Moment hierarchy for a compass-type model on the J₁–J₂–J₃ triangular lattice, K = (−1, −1, −0.3)

Spins 1/2 with Pauli matrices σ = (X, Y, Z) sit on the infinite J₁–J₂–J₃ triangular lattice. Its 2D cell has one site (A), and A(1,0) is A shifted by (1,0) cells. Each cell's nine bonds form three symmetry classes:
class 1, K₁ = −1: x-bonds A–A(1,0), A–A(0,1), A–A(1,−1) (first neighbours, making a connected net)
class 2, K₂ = −1: y-bonds A–A(1,1), A–A(2,−1), A–A(1,−2) (second neighbours, making separate nets)
class 3, K₃ = −0.3: y-bonds A–A(2,0), A–A(0,2), A–A(2,−2) (third neighbours, making separate nets)
H = Σ K σᵞᵢσᵞⱼ counts each bond once. Here γ is the bond's own axis. Bound the ground-state energy per site, e.

Bounds and proved ranges are rounded outwards (lower ends down, upper ends up). Gaps and percentages come from the printed numbers.

Let k₁, k₂, k₃ be the means of ⟨σᵞσᵞ⟩ over each class. Then e = −3k₁ − 3k₂ − 0.9 k₃. Squares give a first bound. Products are symmetrized, so that anticommuting strings cancel, and a string outside H is bounded by ±1.
Call A site 0 and A(1,0), A(−1,0), A(0,1), A(0,−1), A(1,−1), A(−1,1), A(1,1), A(−1,−1), A(2,−1), A(−2,1), A(1,−2), A(−1,2), A(2,0), A(−2,0), A(0,2), A(0,−2), A(2,−2), A(−2,2) sites 1 to 18, with T₁ = X₀X₁+X₀X₂+X₀X₃+X₀X₄+X₀X₅+X₀X₆, T₂ = Y₀Y₇+Y₀Y₈+Y₀Y₉+Y₀Y₁₀+Y₀Y₁₁+Y₀Y₁₂ and T₃ = Y₀Y₁₃+Y₀Y₁₄+Y₀Y₁₅+Y₀Y₁₆+Y₀Y₁₇+Y₀Y₁₈. For V = −9.2 + T₁ + T₂ + 0.3 T₃,
  0 ≤ V² = 84.64 − 18.4 T₁ − 18.4 T₂ − 5.52 T₃ + T₁² + 2T₁T₂ + 0.6 T₁T₃ + T₂² + 0.6 T₂T₃ + 0.09 T₃².
On average T₁ = 6k₁, T₂ = 6k₂, T₃ = 6k₃, T₁² ≤ 24 + 12k₁, T₁T₂ = 0, T₁T₃ = 0, T₂² ≤ 24 + 12k₂, T₂T₃ ≤ 36 and T₃² ≤ 24 + 12k₃, so −98.4 k₁ − 98.4 k₂ − 32.04 k₃ ≥ −156.4.
Multiplying by 0.03049 gives e ≥ −4.76864 + R, with the remainder R = 0.00022 k₁ + 0.00022 k₂ + 0.0769 k₃ (rounded away from zero). Since k₁ ≥ −1, k₂ ≥ −1 and k₃ ≥ −1, R ≥ −0.07734. So e ≥ −4.8460.

Any state bounds e from above. These repeat a unit along the given cell vectors, perhaps with commuting or disjoint gates on top, so that interval arithmetic can evaluate them on the infinite lattice.
optimized unit | repeated by | e ≤
one unentangled spin | (1,0) (0,1) | −3.9 + 10⁻⁶
one spin with 9 commuting gates exp(−iθSᶻSᶻ), one a bond, in local axes | (1,0) (0,1) | −4.0133
one 16-site cluster | (3,2) (2,−4) | −3.9780
one 16-site cluster joined by four 4-site gates | (4,−4) (2,2) | −3.9987

The matrix ⟨P†Q⟩ over any list of operators is positive semidefinite in every state. A ground state averaged over symmetries keeps its energy, so entries can be equated under translations and 12 point operations, and many vanish or coincide by spin symmetries and time reversal. Optimizing over the remaining entries, or moments, is a semidefinite program, whose dual certificate is verified in interval arithmetic. The list is centred on A, with 1 included, and reach is the sum of an operator's sites' distances from the centre, in bonds. For example, with A, A(1,0), A(1,1), A(2,0) as sites 0 to 3, the matrix's real part includes
P \ Q | X₀ | X₁ | iZ₀Y₂ | iZ₀Y₃
X₀ | 1 | k₁ | k₂ | k₃
X₁ | k₁ | 1 | 0 | 0
iZ₀Y₂ | k₂ | 0 | 1 | ⟨Y₂Y₃⟩
iZ₀Y₃ | k₃ | 0 | ⟨Y₂Y₃⟩ | 1

rung | operators added (how many) | moments | e ≥ | relative gap to −4.0133 | uncertified k₁, k₂, k₃ | seconds
1 | X, Y, Z to reach 1 (57); H's own bond strings to reach 1 (18) | 24 | −4.4466 | 11% | 0.43, 0.81, 0.81 | <0.1
2 | X, Y, Z to reach 4 (651); H's own bond strings to reach 3 (243) | 598 | −4.4297 | 10% | 0.42, 0.81, 0.81 | 5
3 | other Pauli strings on bonds to reach 1 (144) | 1063 | −4.0251 | 0.29% | 0.10, 0.96, 0.96 | 7
4 | other Pauli strings on bonds to reach 2 (792) | 2808 | −4.0248 | 0.29% | 0.10, 0.96, 0.96 | 47

Starting from rung 3's −4.0251, each group of operators is either dropped or extended by one shell, and the extensions' gains were used to choose rung 4:
operators | e ≥ if dropped | next reach (how many) | moments | e ≥ if extended
X, Y, Z | −4.0519 | not run | – | –
H's own bond strings | −4.0251 | 4 (417) | 1658 | −4.0251
other Pauli strings on bonds | −4.4297 | 2 (792) | 2808 | −4.0248
Dropping other Pauli strings on bonds costs most, 0.4046 or 3429% of that rung's gap. Of the extensions that were run, that of other Pauli strings on bonds gains most, 0.0003 or 2.5% of that rung's gap.

Rung 4 raises the −4.8460 worked out above to −4.0248, with a separate certificate that isn't printed. So −4.0248 ≤ e ≤ −4.0133, which is 0.1133 to 0.1248 below the unentangled state's −3.9. Minimizing and maximizing a mean under rung 3 and e ≤ −4.0133 bounds it too.
symmetry-averaged mean | rung 4, uncertified | best trial state | proved range
k₁ | 0.097 | 0.084 | 0.063 to 0.138
k₂ | 0.958 | 0.965 | 0.924 to 0.981
k₃ | 0.955 | 0.965 | 0.918 to 0.980

At other values of K₂, rung 3 and a state with commuting gates, its repeating unit and angles chosen afresh for each row, give these bounds, beside the rung's uncertified means:
K₂ | e ≥ | e ≤ | relative gap | k₁ | k₂ | k₃
−1.75 | −6.2224 | −6.2169 | 0.088% | 0.05 | 0.99 | 0.99
−1.5 | −5.4840 | −5.4774 | 0.12% | 0.06 | 0.98 | 0.98
−1.25 | −4.7502 | −4.7419 | 0.18% | 0.07 | 0.97 | 0.97
−0.75 | −3.3215 | −3.2981 | 0.71% | 0.16 | 0.90 | 0.90
−0.5 | −3.0559 | −3.0462 | 0.32% | 0.97 | 0.06 | 0.04
0 | −3.0132 | −3.0118 | 0.046% | 1.00 | 0.00 | 0.03